The Hartree–Fock weight in ClF⁺, from energy moments

ClF⁺ has a bond of 1.54 Å, with z pointing from Cl to F. Ĥ is the Coulomb Hamiltonian of 9 electrons (16 more are frozen) in 8 orbitals: 2π⁴ 7σ² 3π³ of Hartree–Fock (ROHF) in cc-pVTZ, and the 3 virtual combinations with the largest summed exchange integrals with them. Its rounded integrals define a finite-basis problem, not the continuum one. Energies are in mEh, with totals counted from E(ROHF) = −558.462 Eh. The spin-averaged Fock levels are 2π −1092/−1067, 7σ −1072 (57% on F), 3π −856/−659, 8σ 1360 and 1δ 5535/5536. Percentages are uncertified weights of orbitals on atoms and, below, of vectors in excitations i → a of the ROHF determinant (only the largest are listed).

ψ is the lowest of 588 ²B₂ states (in C₂v), with energy E₀. Bound w = |⟨Φ|ψ⟩|², for the ROHF determinant Φ, from its Lanczos coefficients a_k (diagonal) and b_k, which encode its energy moments, and a sharp floor under the second level. Bounds are rounded outwards. Widths are taken from the printed bounds; other table entries, intermediate steps and diagnostics use unrounded values.

As exceptions, (V/D)², the share of the variance and the share of the slack come from the printed numbers.

The second ²B₂ level (97% 2π → 3π), rounded down, is β = 261. A verified Cholesky factorization of Ĥ − β plus a rank-one term proves that only ψ lies below it (this step needs the whole matrix, and is not timed below). So w is Φ's whole weight below 261. These are the heaviest excitations in ψ, each with the norm V and mean energy D of its part of ĤΦ, and the first-order weight (V/D)² (all uncertified):
excitation | coupling V | energy D | (V/D)² | weight in ψ
2π 7σ → 3π 8σ | 115 | 2310 | 0.0025 | 0.0028
7σ² → 8σ² | 189 | 4052 | 0.0022 | 0.0020
2π → 3π | 0 | – | 0 | 0.0019
2π² → 1δ² | 363 | 12311 | 0.00087 | 0.00086
2π 3π → 1δ² | 198 | 12492 | 0.00025 | 0.00027

Their V² make up 89% of the variance, b₁² = 496.03². With a₁ = 0, Cantelli's inequality gives w ≥ 261²/(261² + 496.03²) ≈ 0.216. Next, a₂ = 10015.87, so the Ritz values are 5007.935 ∓ √(5007.935² + 496.03²) = −24.51 and 10040.38. As E₀ is below the first, averaging (Ĥ − 10040.38)² in Φ gives w ≤ (496.03² + 10040.38²)/10064.89² ≈ 0.998 (Gauss). For the other side, the pivots of the Lanczos matrix minus β start from d₁ = −261, with d₂ = 10015.87 − 261 + 496.03²/261 = 10697.6. Closing the chain with a* = β + b₂²/d₂ = 261 + 3572.39²/10697.6 = 1454.0 makes β an eigenvalue, with the levels −121, 261 and 11329.8 (Gauss–Radau) and the lowest eigenvector (1, −0.2439, 0.5532). No spectrum with these moments has less weight below β (Chebyshev–Markov–Stieltjes), so w ≥ 1/(1 + 0.2439² + 0.5532²) ≈ 0.732.

Repeating this for 10 steps (4 ms to find a_k and b_k), the lowest levels also enclose E₀ (Lehmann, Ritz). The last column uses the uncertified w = 0.991429:
k | a_k | b_k | d_k | a* | E₀ ≥ | E₀ ≤ | w ≥ | w ≤ | width/(1 − w)
1 | 0 | 496 | −261 | −682 | −942.8 | 0 | 0.216 | 1 | 91
2 | 10016 | 3572 | 10698 | 1454 | −121.0 | −24.5 | 0.732 | 0.998 | 31
3 | 6264 | 2714 | 4810 | 1792 | −53.7 | −30.6 | 0.910 | 0.995 | 9.9
4 | 16048 | 8343 | 14256 | 5144 | −38.3 | −31.3 | 0.966 | 0.995 | 3.4
5 | 12321 | 4869 | 7177 | 3564 | −34.3 | −31.6 | 0.982 | 0.995 | 1.5
6 | 11394 | 6831 | 7830 | 6220 | −33.2 | −31.8 | 0.9877 | 0.9940 | 0.74
7 | 14079 | 8147 | 7859 | 8706 | −32.75 | −31.92 | 0.9895 | 0.9938 | 0.50
8 | 19223 | 6969 | 10517 | 4879 | −32.42 | −31.99 | 0.9912 | 0.9936 | 0.28
9 | 7280 | 5817 | 2401 | 14358 | −32.39 | −32.08 | 0.9913 | 0.9933 | 0.23
10 | 17398 | 7025 | 3040 | 16494 | −32.39 | −32.24 | 0.9914 | 0.9925 | 0.13

At k = 3, 96% of the slack is in the lower bound, whose spectrum puts 0.087 at 261. The true second level has 0.0026, and the heaviest excited levels have 0.0026 at 262 (97% 2π → 3π), 0.0016 at 2337 (94% 2π 7σ → 3π 8σ) and 0.0013 at 3964 (46% 2π 7σ² → 3π 8σ²), uncertified. Lowering β to 114 or 26 would leave w ≥ 0.731 or 0.296. Knowing E₀ = −32.38 would give Eckart's w ≥ 261/293.38 ≈ 0.889, and Gordon's w ≤ 1/(1 + (32.38/496.03)²) ≈ 0.996, and then [0.969, 0.994] at k = 2, [0.9881, 0.9935] at k = 3 and [0.9899, 0.9931] at k = 4.

Varying Cl–F, with new orbitals each time:
Cl–F | b₁ | a₂ | b₂ | β | w ≥ (Cantelli) | w at k = 2 | w later | heaviest excitation
1.54 Å | 496 | 10016 | 3572 | 261 | 0.216 | [0.732, 0.998] | [0.9895, 0.9938] at k = 7 | 0.28% 2π 7σ → 3π 8σ
1.80 Å | 500 | 9735 | 4295 | 148 | 0.080 | [0.407, 0.998] | [0.9708, 0.9745] at k = 11 | 1.1% 2π → 3π
2.10 Å | 501 | 9825 | 4590 | 72 | 0.020 | [0.159, 0.998] | [0.9531, 0.9571] at k = 15 | 2.3% 7σ² → 8σ²
2.50 Å | 502 | 10031 | 4635 | 50 | 0.009 | [0.100, 0.998] | [0.9448, 0.9494] at k = 14 | 3.6% 7σ² → 8σ²

So w falls at each step from 1.54 Å to 2.50 Å.